Which of P, Q, G, T1 and T2 are needed: 9 electrons in 8 orbitals of the cyanomethyl radical with its C1–H4 and C1–H5 bonds stretched to 1.25 Å

The cyanomethyl radical (C₂H₂N, SMILES [CH2]C#N, with its heavy atoms numbered from the left), with its C1–H4 and C1–H5 bonds stretched from 1.07 to 1.25 Å. Bond lengths in Å: C2–N 1.16. We keep 9 electrons in 8 atom-centred combinations of ROHF/cc-pVDZ orbitals of the doublet, and freeze the other 12. They are 1 = sp(C1→H4), 2 = s(H4), 3 = sp(C1→H5), 4 = s(H5), 5 = sp(N), 6 = p(C2), 7 = p(N), 8 = p(C1).

H = Σ h_pq E_pq + ½ Σ (pq|rs)(E_pq E_rs − δ_qr E_ps), where E_pq = a_p†a_q + b_p†b_q, and a and b annihilate up and down electrons. Our bounds are for this finite model, defined by these rounded integrals, with h_pq = h_qp, (pq|rs) = (qp|rs) = (rs|pq) and all others zero. Repulsion integrals under 3 were replaced by their mean field. All energies are in millihartree.
h11 = −3318, h22 = −2459, h33 = −3318, h44 = −2459, h55 = −3148, h66 = −2805, h77 = −2995, h88 = −3084, h12 = −298, h13 = −61, h14 = −45, h15 = −5, h23 = −45, h24 = −40, h25 = −1, h34 = −298, h35 = −5, h45 = −1, h67 = −140, h68 = −107, h78 = −11
(11|11) = 781, (11|22) = 462, (11|33) = 606, (11|44) = 335, (11|55) = 176, (11|66) = 312, (11|77) = 197, (11|88) = 582, (22|22) = 767, (22|33) = 335, (22|44) = 226, (22|55) = 143, (22|66) = 220, (22|77) = 156, (22|88) = 346, (33|33) = 781, (33|44) = 462, (33|55) = 176, (33|66) = 312, (33|77) = 197, (33|88) = 582, (44|44) = 767, (44|55) = 143, (44|66) = 220, (44|77) = 156, (44|88) = 346, (55|55) = 766, (55|66) = 323, (55|77) = 654, (55|88) = 181, (66|66) = 650, (66|77) = 385, (66|88) = 329, (77|77) = 736, (77|88) = 203, (88|88) = 584
(12|12) = 13, (13|13) = 55, (14|14) = 6, (18|18) = 62, (23|23) = 6, (28|28) = 4, (34|34) = 13, (38|38) = 62, (48|48) = 4, (56|56) = 5, (57|57) = 91, (67|67) = 8, (68|68) = 5
(11|13) = 19, (11|14) = 24, (11|23) = 4, (11|34) = −23, (11|67) = −9, (11|68) = −8, (11|78) = 9, (22|12) = 15, (22|13) = 13, (22|14) = 15, (22|23) = −22, (22|24) = −3, (22|34) = −7, (22|67) = −4, (33|12) = −23, (33|13) = 19, (33|14) = 4, (33|23) = 24, (33|67) = −9, (33|68) = −8, (33|78) = 9, (44|12) = −7, (44|13) = 13, (44|14) = −22, (44|23) = 15, (44|24) = −3, (44|34) = 15, (44|67) = −4, (55|13) = −13, (55|67) = −19, (55|68) = −10, (55|78) = 12, (66|12) = −4, (66|13) = −28, (66|14) = 6, (66|23) = 6, (66|34) = −4, (66|67) = −9, (66|68) = −8, (77|13) = −15, (77|14) = 3, (77|23) = 3, (77|67) = −9, (77|68) = −13, (77|78) = 11, (88|12) = −12, (88|13) = 7, (88|14) = 12, (88|23) = 12, (88|34) = −12, (88|67) = −10, (88|78) = 8
(12|13) = 3, (12|23) = −3, (13|14) = −5, (13|23) = −5, (13|34) = 3, (13|68) = −5, (14|34) = −3, (16|18) = −5, (16|38) = −5, (18|36) = −5, (18|38) = 28, (18|48) = 3, (28|38) = 3, (36|38) = −5, (56|57) = −12, (57|58) = 4

We want the energy E of the lowest doublet to within 1.5. In which order should the standard conditions be added, and which make others redundant? The variational 2-RDM (two-electron reduced density matrix) lower bound, or bootstrap, is a semidefinite program. Its unknowns are the one- and two-body moments (expectation values), and it minimizes ⟨H⟩ under conditions that the true state meets. The moments that it finds, the minimizer, need not be those of any state. They can be taken real, and averaged over spin rotations and the changes of orbitals' signs that leave H unchanged. For an open shell, averaging over rotations makes the program smaller but the bound weaker. They obey the sum rules ⟨N⟩ = 9, ⟨E_pq N⟩ = 9⟨E_pq⟩ and ⟨S²⟩ = ¾. The usual conditions are ⟨O†O⟩ ≥ 0 for every O that removes two electrons (the P condition), adds two (Q) or moves one (G), and each splits into a singlet and a triplet block by the spin of O. We start with Q alone. We leave aside doublet T2, which is by far the largest block. At each step we try several further conditions, and keep the cheapest that meets the target, or else the cheapest that gains at least nine tenths as much as the best.

For orbital 1, say, α1 = a1†a1, β1 = b1†b1, α1′ = 1 − α1, n1 = E11, m1 = 2 − n1, q1 = n1 − 1, S1 is its spin, and z1 and s1 project on zero and single occupation. A configuration lists the number of electrons in each orbital. The upper bound comes from a trial state, here the lowest doublet eigenvector, at −17022.532. Its main configurations, with their weights rounded down, are 11112111 21.5%, 11202111 9.4%, 20112111 9.4%, 11112021 5.1%, 02112111 4.7%, 11022111 4.7%. Numbers are computed in floating point unless they are called proved. Proved bounds are rounded outwards. Unproved energies and gains can be off by 1 in their last digit, as we round them so that they add up. Working uses the printed numbers, an expectation value given without working uses the unrounded moments, and a 0 may be a small number rounded.

Step 1. Q alone gives −19014.550, which leaves a gap of 1992.018. We show a few of the moments, rounded, in units of 10⁻³. We mostly pick ones that differ a lot from the trial state's, or that a test below depends on.
moment | meaning | trial state | minimizer
q7 | excess electrons in p(N) | 42 | −1156
q8 | excess electrons in p(C1) | −30 | 910
s7 | p(N) singly occupied | 700 | 2156
q6q7 | excess electrons in p(C2) times excess electrons in p(N) | −260 | −2410
E42 | an electron from s(H4) to s(H5) | −24 | 762
E76 | an electron from p(C2) to p(N) | 812 | 1621
E76n7 | an electron from p(C2) to p(N), times electrons in p(N) | 434 | 1621
Against the trial state, the minimizer changes the terms of H that move no electrons by −1656.79. Among the others, it saves most on moving an electron from p(C2) to p(N) (−353.48).

To find the numbered tests, we scan thousands of simple inequalities at the minimizer, and pick a few that it breaks, favouring short ones with a large estimated gain.

(1) X = α6 + β6 + α7 + β7 + α8 − 1 takes integer values, so X(X − 1) ≥ 0.
⟨½X(X − 1)⟩ = ⟨1 − α6 − β6 − α7 − β7 − α8 + α6β6 + α6α7 + β6α7 + α6β7 + β6β7 + α6α8 + β6α8 + α7β7 + α7α8 + β7α8⟩ = 1000 − 373 − 373 − (−78) − (−78) − 955 + (−255) + (−705) + (−705) + (−705) + (−705) + 328 + 328 + (−1156) + (−123) + (−123) = −4366, which is impossible. The trial state gives 521.

(2) This tests the amplitude for moving an electron from p(C2) to p(N) with the P operators u = a6b7 and v = a7b7.
⟨u†u⟩ = ⟨α6β7⟩ = −705, which is already impossible
⟨v†v⟩ = ⟨α7β7⟩ = −1156, which is already impossible
⟨u†v⟩ = ⟨a7†a6β7⟩ = 811
For O = u − v, ⟨O†O⟩ = −705 + (−1156) − 2(811) = −3483, which is impossible. The trial state gives 60.

Erdahl's T1 condition is ⟨O†O + OO†⟩ ≥ 0 for any sum O of products of three annihilators. The three-body terms cancel. T2 is like T1, but for products of a creator followed by two annihilators. Doublet or quartet limits O to that spin.
A condition's cost is its number of Lagrange multipliers: one for an equation or inequality, and r(r + 1)/2 for each spin block with r rows, which makes 6304 for P, Q and G. Its least eigenvalue is that of its matrix at the current minimizer, in the moments' units, with a row for each distinct product of operators. Its gain is the rise in the bound when we add it and solve again.
condition | cost | least eigenvalue | gain
singlet P | 666 | −2465 | 1429.330
triplet P | 406 | −750 | 840.316
singlet G | 2080 | −8660 | 1951.510
triplet G | 2080 | −4206 | 1510.456
doublet T1 | 14196 | −2482 | 1885.825
quartet T1 | 1596 | −751 | 858.647
quartet T2 | 25200 | −4206 | 1779.993
We keep singlet G, and the gap falls to 40.508.

Step 2.
moment | meaning | trial state | minimizer
S1·S2 | spin correlation of sp(C1→H4) and s(H4) | −446 | −513
S3·S4 | spin correlation of sp(C1→H5) and s(H5) | −446 | −513
S6·S7 | spin correlation of p(C2) and p(N) | −391 | −451
S6·S8 | spin correlation of p(C2) and p(C1) | −172 | −200
E86 | an electron from p(C2) to p(C1) | 466 | 482

(3) An odd number of electrons in p(C2), p(N) and p(C1) leaves a net spin. With Y = q6 + q7 + q8 and T = S6 + S7 + S8, Y + 2Tz is odd, so its square is at least 1, and averaging over rotations gives 3Y² + 4T² ≥ 3.
⟨Y²⟩ = ⟨3 − s6 − s7 − s8 + 2 q6q7 + 2 q6q8 + 2 q7q8⟩ = 3000 − 671 − 731 − 832 + 2(−225) + 2(−107) + 2(−34) = 34
⟨T²⟩ = ⟨¾ s6 + ¾ s7 + ¾ s8 + 2 S6·S7 + 2 S6·S8 + 2 S7·S8⟩ = ¾(671) + ¾(731) + ¾(832) + 2(−451) + 2(−200) + 2(97) = 567.5
⟨3Y² + 4T² − 3⟩ = 3(34) + 4(567.5) − 3000 = −628, which is impossible. The trial state gives 20.5.

(4) This tests the spins and occupations of sp(C1→H4), s(H4) and p(N) with the T2 operators u = b1†a1b7 and v = b2†a2b7, writing (u,v) for ⟨u†v + vu†⟩.
(u,u) = ⟨α1β1′β7 + α1′β1β7′⟩ = ⟨β1 − α1β1 + α1β7 − β1β7⟩ = 556 − 229 + 289 − 297 = 319
(v,v) = ⟨α2β2′β7 + α2′β2β7′⟩ = ⟨β2 − α2β2 + α2β7 − β2β7⟩ = 433 − 105 + 221 − 227 = 322
(u,v) = ⟨−a1†b2†b1a2⟩ = −342
For O = u + v, (O,O) = 319 + 322 + 2(−342) = −43, which is impossible. The trial state gives 5.4.

condition | cost | least eigenvalue | gain
singlet P | 666 | −30 | 7.575
triplet P | 406 | −18 | 4.083
triplet G | 2080 | −42 | 22.676
doublet T1 | 14196 | −44 | 31.576
quartet T1 | 1596 | −26 | 11.565
quartet T2 | 25200 | −64 | 29.847
We keep doublet T1, and the gap falls to 8.932.

Step 3. The unit is now 10⁻⁴.
moment | meaning | trial state | minimizer
S2·S8 | spin correlation of s(H4) and p(C1) | −362 | −602
S4·S8 | spin correlation of s(H5) and p(C1) | −362 | −602
S6·S7 | spin correlation of p(C2) and p(N) | −3913 | −3981
S6·S8 | spin correlation of p(C2) and p(C1) | −1721 | −1939
E86 | an electron from p(C2) to p(C1) | 4658 | 4790

(5) This tests the amplitude for moving an electron from p(N) to p(C1) with the T2 operators u = b7†a6a7, v = b7†a6a8 and w = b8†a6a8.
(u,u) = ⟨α6α7β7′ + α6′α7′β7⟩ = ⟨β7 + α6α7 − α6β7 − α7β7⟩ = 835
(v,v) = ⟨α6β7′α8 + α6′β7α8′⟩ = ⟨β7 − α6β7 + α6α8 − β7α8⟩ = 1415
(w,w) = ⟨α6α8β8′ + α6′α8′β8⟩ = ⟨β8 + α6α8 − α6β8 − α8β8⟩ = 2958
(u,v) = ⟨a8†a7α6 − a8†a7β7⟩ = −1101
(u,w) = ⟨−a7†b8†b7a8⟩ = 832
(v,w) = ⟨b8†b7 − b8†b7α6 − b8†b7α8⟩ = −599
For O = 7u + 5v − w, (O,O) = 49(835) + 25(1415) + 2958 + 70(−1101) − 14(832) − 10(−599) = −3480, which is impossible. The trial state gives 3609.

(6) This tests the spins and occupations of p(C2), p(N) and p(C1) with the T1 operators u = a6b7a8 and v = b6a7a8.
(u,u) = ⟨α6β7α8 + α6′β7′α8′⟩ = ⟨1 − α6 − β7 − α8 + α6β7 + α6α8 + β7α8⟩ = 10000 − 4980 − 5219 − 4871 + 3297 + 1519 + 2027 = 1773
(v,v) = ⟨β6α7α8 + β6′α7′α8′⟩ = ⟨1 − β6 − α7 − α8 + β6α7 + β6α8 + α7α8⟩ = 10000 − 4980 − 5219 − 4871 + 3297 + 2812 + 2859 = 3898
(u,v) = ⟨−a6†b7†b6a7⟩ = −2654
For O = 3u + 2v, (O,O) = 9(1773) + 4(3898) + 12(−2654) = −299, which is impossible. The trial state gives 155.

condition | cost | least eigenvalue | gain
singlet P | 666 | −46 | 0.754
triplet P | 406 | 7.2 | 0.000
triplet G | 2080 | −130 | 4.517
quartet T1 | 1596 | −50 | 0.739
quartet T2 | 25200 | −126 | 4.495
The last addition has cut the gain of triplet P from 4.083 to 0.000. We keep triplet G, and the gap falls to 4.415.

Step 4. The unit is now 10⁻⁵.
moment | meaning | trial state | minimizer
S2·S7 | spin correlation of s(H4) and p(N) | −769 | −166
S2·S8 | spin correlation of s(H4) and p(C1) | −3620 | −4445
S4·S7 | spin correlation of s(H5) and p(N) | −769 | −166
S6·S8 | spin correlation of p(C2) and p(C1) | −17212 | −17931
E86 | an electron from p(C2) to p(C1) | 46580 | 47307
Against the trial state, the minimizer changes the terms of H that move no electrons by −3.13. Among the others, it saves most on moving an electron from p(C2) to p(C1) (−2.42), then an electron from sp(C1→H4) to sp(C1→H5) (−1.51).

(7) An odd number of electrons in sp(N), p(C2), p(N) and p(C1) leaves a net spin. With Y = m5 − q6 − q7 − q8 and T = S5 − S6 − S7 − S8, Y + 2Tz is odd, so 3Y² + 4T² ≥ 3.
⟨Y²⟩ = ⟨3 + m5 + 2 z5 − s6 − s7 − s8 − 2 m5q6 − 2 m5q7 − 2 m5q8 + 2 q6q7 + 2 q6q8 + 2 q7q8⟩ = 307
⟨T²⟩ = ⟨¾ s5 + ¾ s6 + ¾ s7 + ¾ s8 − 2 S5·S6 − 2 S5·S7 − 2 S5·S8 + 2 S6·S7 + 2 S6·S8 + 2 S7·S8⟩ = 73680
⟨3Y² + 4T² − 3⟩ = 3(307) + 4(73680) − 300000 = −4359, which is impossible. The trial state gives 497.

(8) This tests the amplitude for moving two electrons from sp(C1→H4) and s(H4) to sp(C1→H5) and s(H5) with the T1 operators u = a1a2a8, v = a3a4a8 and w = a6a7a8.
(u,u) = ⟨α1α2α8 + α1′α2′α8′⟩ = ⟨1 − α1 − α2 − α8 + α1α2 + α1α8 + α2α8⟩ = −34, which is already impossible
(v,v) = ⟨α3α4α8 + α3′α4′α8′⟩ = ⟨1 − α3 − α4 − α8 + α3α4 + α3α8 + α4α8⟩ = −34, which is already impossible
(w,w) = ⟨α6α7α8 + α6′α7′α8′⟩ = ⟨1 − α6 − α7 − α8 + α6α7 + α6α8 + α7α8⟩ = −54, which is already impossible
(u,v) = ⟨a3†a4†a2a1⟩ = −34
(u,w) = ⟨a6†a7†a2a1⟩ = −4
(v,w) = ⟨a6†a7†a4a3⟩ = −4
For O = u + v + w, (O,O) = −34 + (−34) + (−54) + 2(−34) + 2(−4) + 2(−4) = −206, which is impossible. The trial state gives 129.

condition | cost | least eigenvalue | gain
singlet P | 666 | −189 | 0.188
triplet P | 406 | 70 | 0.000
quartet T1 | 1596 | −93 | 0.292
quartet T2 | 25200 | −340 | 1.280
We keep quartet T2, and the gap falls to 3.135.

Step 5. The unit is now 10⁻⁴.
moment | meaning | trial state | minimizer
q1q8 | excess electrons in sp(C1→H4) times excess electrons in p(C1) | −153 | −210
q3q8 | excess electrons in sp(C1→H5) times excess electrons in p(C1) | −153 | −210
S2·S6 | spin correlation of s(H4) and p(C2) | 72 | 109
S4·S6 | spin correlation of s(H5) and p(C2) | 72 | 109
E86 | an electron from p(C2) to p(C1) | 4658 | 4709

(9) This tests the amplitude for moving two electrons from sp(C1→H4) and s(H4) to sp(C1→H5) and s(H5) with the T1 operators u = a1a2a8 and v = a3a4a8.
(u,u) = ⟨α1α2α8 + α1′α2′α8′⟩ = ⟨1 − α1 − α2 − α8 + α1α2 + α1α8 + α2α8⟩ = 2
(v,v) = ⟨α3α4α8 + α3′α4′α8′⟩ = ⟨1 − α3 − α4 − α8 + α3α4 + α3α8 + α4α8⟩ = 2
(u,v) = ⟨a3†a4†a2a1⟩ = −4
For O = u + v, (O,O) = 2 + 2 + 2(−4) = −4, which is impossible. The trial state gives 5.6.

condition | cost | least eigenvalue | gain
singlet P | 666 | −18 | 0.320
triplet P | 406 | 4.1 | 0.000
quartet T1 | 1596 | −3.4 | 0.053
The last addition has raised the gain of singlet P from 0.188 to 0.320. We keep singlet P, and the gap falls to 2.815.

We stop here, at our limit of five steps.

The bound falls short of the target.

T2′ extends T2 by letting each of its two squares add its own single annihilators, on any of the same orbitals, to O.
We are left with singlet Q, triplet Q, singlet G, doublet T1, triplet G, quartet T2 and singlet P, which cost 45294 and leave 2.815. For comparison, P, Q and G leave 13.424, and all nine blocks leave 2.791. Adding all of T2′ to those, at a cost of 164856, would leave 0.294.

For the member of the multiplet with Sz = S, which S₊ annihilates, instead of the average over rotations, P, Q and G alone would cost 18200 and leave an energy gap of 5.681.

For the conditions that we kept, the Lagrange multipliers write H as a constant plus terms with nonnegative expectation values (a sum-of-squares certificate, too long to print). Rounding them and the trial state, checking in exact arithmetic and rounding the result outwards proves −17025.348 ≤ E ≤ −17022.532.
Evaluating the certificate in the trial state shows where the remaining gap is, rounded so as to add up: 0.113 in singlet Q, 0.006 in triplet Q, 0.673 in singlet G, 1.274 in doublet T1, 0.164 in triplet G, 0.525 in quartet T2 and 0.060 in singlet P.